Two unequal rooms joined by two doors

The hard box 0 < x < 7, 0 < y < 8 has a thin hard wall at x = 5, open for 1 < y < 2 and 3 < y < 5. Bound the lowest levels of the continuum −∇².

Bounds, including those on the lowest level's shift, are rounded outwards (lower ones down, upper ones up). Gaps, percentages and the shift come from the printed numbers.

Without the wall, the first levels are 113π²/3136 = 0.3556 and 65π²/784 = 0.8183. With the doors shut, the first is 89π²/1600 = 0.548997. At energy E, the mode sin qy with q = mπ/8 has κ = √(q² − E), and with unit value at the wall and zero at both ends, its slope drops there by D = κ(coth 5κ + coth 2κ).

Weinstein's method lowers the levels by relaxing ψ = 0 on the wall to the single condition ∫gψ dy = 0. Take g = 1 on (0, 0.75), 4 on (0.75, 1), 6 on (2, 2.25), 4 on (2.25, 2.75), 10 on (2.75, 3), 12 on (5, 5.25) and 2 on (5.25, 8), so that G = ∫g sin qy dy = [1 + 3 cos(3q/4) − 4 cos(q) + 6 cos(2q) − 2 cos(9q/4) + 6 cos(11q/4) − 10 cos(3q) + 12 cos(5q) − 10 cos(21q/4) − 2 cos(8q)]/q. At E = 0.507:

m | κ | D | G | G²/D ≤
1 | 0.59396i | −3.184 | 10.880 | −37.17
2 | 0.3314 | 0.9276 | −0.173 | 0.04
3 | 0.9386 | 1.922 | 4.495 | 10.52
4 | 1.4001 | 2.811 | −1.575 | 0.89
5 | 1.830 | 3.662 | −4.590 | 5.76
6 | 2.246 | 4.493 | −1.009 | 0.23
7 | 2.655 | 5.310 | 7.493 | 10.58
8 | 3.060 | 6.120 | 2.003 | 0.66
9 | 3.462 | 6.924 | 0.452 | 0.03
10 | 3.862 | 7.724 | 0.699 | 0.07

The later terms add at most 8.20, for a total of at most −0.19. A negative total means that the constraint removes the one level below E, so λ₁ ≥ 0.507. From above, let ψ solve −∇²ψ = Eψ in each room. Across the doors it is piecewise linear, with 0 at the ends and 2 at 1.5, 5 at 3.5, 6 at 4 and 5 at 4.5. Its transform is F = [−4 sin(q) + 8 sin(3q/2) − 4 sin(2q) − 10 sin(3q) + 8 sin(7q/2) + 4 sin(4q) + 8 sin(9q/2) − 10 sin(5q)]/q². At E = 0.518:

m | κ | D | F | F²D ≤
1 | 0.60315i | −4.537 | 8.4324 | −322.6
2 | 0.3144 | 0.9070 | 0.912 | 0.8
3 | 0.9327 | 1.9114 | −6.0000 | 68.9
4 | 1.396 | 2.803 | 0.671 | 1.3
5 | 1.827 | 3.656 | 5.508 | 111.0
6 | 2.2436 | 4.488 | −0.340 | 0.6
7 | 2.653 | 5.306 | −4.096 | 89.1
8 | 3.058 | 6.116 | −0.811 | 4.1
9 | 3.460 | 6.920 | 0.913 | 5.8
10 | 3.8605 | 7.721 | −0.274 | 0.6

The later terms add at most 37.5, for a total of at most −2.9. This has the sign of ∫|∇ψ|² − Eψ², so λ₁ ≤ 0.518. With several functions of each kind the sums become matrices, whose negative eigenvalues count the levels. The first row below starts afresh, with a constant g on each piece of wall and a single hat function in each door, and later rows subdivide these, most finely near the wall's tips.

functions g, ψ | λ₁ | λ₂ | λ₃ | λ₄ | λ₁'s gap/shift | time
3, 2 | 0.491 to 0.523 | 0.994 to 1.007 | 1.28 to 1.55 | 1.733 to 1.764 | 88% | 0.1 s
11, 8 | 0.5098 to 0.5150 | 1.000 to 1.004 | 1.440 to 1.478 | 1.754 to 1.761 | 14% | 0.2 s
22, 16 | 0.5117 to 0.5131 | 1.001 to 1.003 | 1.454 to 1.465 | 1.757 to 1.759 | 3.8% | 0.3 s
47, 36 | 0.51235 to 0.51247 | 1.001 to 1.002 | 1.459 to 1.461 | 1.758 to 1.759 | 0.33% | 0.6 s

The shift of λ₁ from the shut room is 0.03652 to 0.03665, and the table divides by the first. That is 19% of what removing the wall would give, with 38% of it open.